Bosons in a Landau level at ν = 2 with V₀ and V₂ repulsion: bounds in the thermodynamic limit

Bosons are restricted to a Landau level of the infinite plane, at filling ν = 2. Pairs of relative angular momentum m have the energies V₀ = 1 and V₂ = 0.25, and the others none. The magnetic length is 1. Bound e, the least energy per particle of a translation-invariant state.

Bounds are rounded outwards (lower ones down, upper ones up). Gaps come from the printed numbers.

Uncorrelated bosons have e₀ = 2ν Σ V_m = 5. A condensate with one vortex per cell has e = ν Σ_G u(G) over the reciprocal lattice, with u = Σ V_m L_m(G²) exp(−G²/2) = (5/4 − (1/2) G² + (1/8) G⁴) exp(−G²/2). Averaged over translations, these bound e from above. Each u is taken at the unrounded G, and r collects the further shells and the rounding.
Triangular, G ≈ 0, 2.69, 4.67, 5.39: 2·[1.25 + 6·0.112 + 6·0.000931 + 6·4.59×10⁻⁵ + r] ≤ 3.853, with r ≈ −0.0018.
Square, G ≈ 0, 2.51, 3.54, 5.01: 2·[1.25 + 4·0.132 + 4·0.0275 + 4·0.000236 + r] ≤ 3.774, with r ≈ −0.002.
Rectangular of aspect 2 (the best of 32 further shapes), G ≈ 0, 1.77, 3.54, 3.96: 2·[1.25 + 2·0.190 + 4·0.0275 + 4·0.00941 + r] ≤ 3.557, with r ≈ 0.0005.

The pair projector on m has the Fourier transform 4π L_m(q²) exp(−q²/2), with Laguerre's L_m. A positive-definite interaction costs at least its Hartree energy less its self-energy, which for that projector is ν − (−1)^m per particle. Pairs with odd m don't occur, so their energies can be changed freely, and the others can be lowered. So use any pair energies w_m with w_m ≤ V_m for even m and P(x) = Σ w_m L_m(x) ≥ 0 for x = q² ≥ 0. Then e ≥ Σ_even w_m + 3 Σ_odd w_m.
With w₀, …, w₃ = 1, 0.41, 0.25, 0, Σ w_m L_m(x) = 1.66 − 0.91 x + 0.25 x²/2!. An exact root count shows P ≥ 0, with a local minimum of 0.0038 at q ≈ 1.91. So e ≥ 1·1.25 + 3·0.41 ≥ 2.480.
With w₀, …, w₅ = 1, 0.458, 0.25, 0.069, 0, −0.01, Σ w_m L_m(x) = 1.767 − 1.115 x + 0.357 x²/2! + 0.031 x³/3! − 0.05 x⁴/4! + 0.01 x⁵/5!. An exact root count shows P ≥ 0, with local minima of 0.0019 at q ≈ 1.84 and 0.10 at q ≈ 3.72. So e ≥ 1·1.25 + 3·0.517 ≥ 2.801.

The table gives the best such bound, with w_m to six places, as more m are used, so its rows are separate certificates that can beat the more coarsely rounded working above. It also describes the dual optimum (uncertified): the rings where P = 0, which carry all its structure factor, and its pairs per particle in each channel, which would be 4 without correlations.
m ≤ | e ≥ | gap | first rings, q | pairs, m = 0, 2, … | time
1 | 1.000 | 177% | – | 1.00 | 80 ms
3 | 2.484 | 74% | 1.91 | 2.13, 1.41 | 0.2 s
5 | 2.805 | 52% | 1.84, 3.75 | 2.16, 2.60, 9.81 | 0.1 s
7 | 2.825 | 51% | 1.80, 3.64, 4.73 | 2.22, 2.43, 9.30, 0 | 0.2 s
9 | 2.825 | 51% | 1.80, 3.65, 4.74 | 2.22, 2.42, 9.31, 0 | 0.2 s
13 | 2.826 | 51% | 1.79, 3.63, 4.53 | 2.23, 2.38, 9.31, 0 | 0.2 s
21 | 2.827 | 51% | 1.79, 3.62, 4.38 | 2.23, 2.39, 9.30, 0 | 0.2 s
33 | 2.827 | 51% | 1.79, 3.62, 4.31 | 2.23, 2.40, 9.29, 0 | 1 s
So 2.827 ≤ e ≤ 3.557, with the lower bound from the row m ≤ 21, whose own certificate isn't printed. Gaps are shares of e₀ − 3.557 = 1.443, and include the trial state's error.

Other fillings, with m ≤ 21:
ν | e ≥ | e ≤ | best state tried
2/3 | 0.470 | 1.186 | rectangular of aspect 2
3/2 | 1.942 | 2.668 | rectangular of aspect 2
3 | 4.596 | 5.335 | rectangular of aspect 2
6 | 9.909 | 10.669 | rectangular of aspect 2
20 | 34.715 | 35.563 | rectangular of aspect 2